Band bottom of a hexagonal array of quantum dots with space group P6₃mc

A particle in the infinite continuum has H = −∇²/(4π²) + V. The cell is spanned by two unit vectors 120° apart and a perpendicular one of length 1.6. With centres in fractional coordinates, V = −5 in balls of radius 0.24 centred at (0, 0, 0.4) and (0, 0, 0.9); V = −2.5 in balls of radius 0.12 centred at (1/3, 2/3, 2/3) and (2/3, 1/3, 1/6); and V = 0 elsewhere. Bound its least energy E₀.

Bounds are rounded outwards (lower ones down, upper ones up), and each term in a sum's upper bound is rounded up. Percentage widths come from the printed numbers.

The balls fill f = 2×(4π/3)×0.24³/(1.6×√3/2) ≈ 0.08358 and 2×(4π/3)×0.12³/(1.6×√3/2) ≈ 0.010447 of the cell. So ⟨V⟩ ≈ −0.44402, its variance is σ² ≈ 1.958, and −5 ≤ E₀ ≤ −0.44. Wave vectors are listed in the reciprocal basis, so exp(2πi G·r) is periodic for integers G = (h, j, l), and |G|² = (4/3)[h² + hj + j² + (75/256)l²]. The ground state is periodic, and every wave but the constant has kinetic energy t = |G|² ≥ 0.390625. Temple's bound fails, since 0.390625 − 5 doesn't exceed ⟨V⟩. Capping all those t at 0.390625 lowers H to 0.390625 + V minus 0.390625 times the projector on the constant. So E is a lower bound if 0.390625 + V − E is positive, with harmonic mean at least 0.390625. At E = −4.65 that mean is 1/(0.08358/0.040625 + 0.010447/2.540625 + 0.905973/5.040625) ≈ 0.446.

The Fourier coefficients are V(G) = Σ V f F S, where F = 3(sin x − x cos x)/x³ at x = 2π|G| × radius, and S is the mean of exp(−2πi G·r) over the centres. Let w sum |V(G)|² over a set of equivalent G, so that by Parseval the w total σ². Among the first shells, it vanishes for (0, 0, 1), (0, 0, 3) and (1, 1, 1). Off the constant, H ≥ t − 5, so by the Schur complement any E below −4.609375 with Σ w/(t − 5 − E) ≤ ⟨V⟩ − E is a lower bound. Try E = −4.61, with F and w calculated from unrounded values:

G | count | t | x | F | S | w | w/(t − 0.39) ≤
(1, 0, 0) | 6 | 4/3 | 1.74, 0.87 | 0.728, 0.926 | 1, −0.5 | 0.5118 | 0.543
(0, 0, 2) | 2 | 1.5625 | 1.88, 0.94 | 0.687, 0.914 | 0.309 + 0.951i, −0.5 − 0.866i | 0.1391 | 0.119
(1, 0, 1) | 12 | 331/192 | 1.98, 0.99 | 0.659, 0.905 | 0, 0.75 + 0.433i | 0.00503 | 0.004
(1, 0, 2) | 12 | 139/48 | 2.57, 1.28 | 0.479, 0.845 | 0.309 + 0.951i, 0.25 + 0.433i | 0.5338 | 0.214
(1, 1, 0) | 6 | 4 | 3.02, 1.51 | 0.341, 0.790 | 1, 1 | 0.1596 | 0.045

The remaining 0.609, or 31% of σ², has t ≥ 931/192 and adds at most 0.137. The total, 1.062, is under ⟨V⟩ − E ≥ 4.165, so E₀ ≥ −4.61, which beats −4.65.

Now keep all waves below t = Λ, and write [g] for a function's matrix in them. Schur's bound subtracts ([V²] − [V]²)/(Λ − 5 − E) from [V]. Capping the kinetic energy at Λ replaces [V] by [1/(Λ + V − E)]⁻¹ − Λ + E, since a positive g is at least [1/g]⁻¹. Either way, E is a lower bound if t plus that matrix has no eigenvalue below E.

waves | Λ | Ritz (upper) | Schur | capped | width/(⟨V⟩ − E₀) | time
1 | 0.391 | −0.44 | −5.04 | −4.65 | 201% | 5 ms
23 | 2.90 | −1.67 | −4.33 | −3.15 | 71% | 9 ms
43 | 4.39 | −2.16 | −3.64 | −2.85 | 33% | 13 ms
135 | 8.85 | −2.50 | −2.72 | −2.65 | 7.1% | 72 ms
391 | 52/3 | −2.525 | −2.599 | −2.586 | 2.9% | 0.7 s
989 | 31.1 | −2.543 | −2.568 | −2.566 | 1.1% | 10 s

So −2.566 ≤ E₀ ≤ −2.543. The table's percentages take ⟨V⟩ − E₀ as 2.09898. From 135 waves on, the width falls about as Λ^−1.5. The Ritz state has kinetic energy 1.7, and 85% and 0.0026% of its weight in the two sets of balls, which fill 8.4% and 1.0%.

Second-order perturbation theory has Σw/t ≈ 0.384 + 0.089 + 0.003 + 0.184 + 0.040, plus at most 0.126. Its energy, in [−1.28, −1.14], is provably too high.

At other strengths:

V scaled by | ⟨V⟩ | capped, one wave | E₀ from 391 waves
−1 | 0.44 | 0.03 | [0.170, 0.177]
0.25 | −0.11 | −0.91 | [−0.187, −0.184]
1 | −0.44 | −4.65 | [−2.586, −2.525]
4 | −1.78 | −19.65 | [−16.90, −16.60]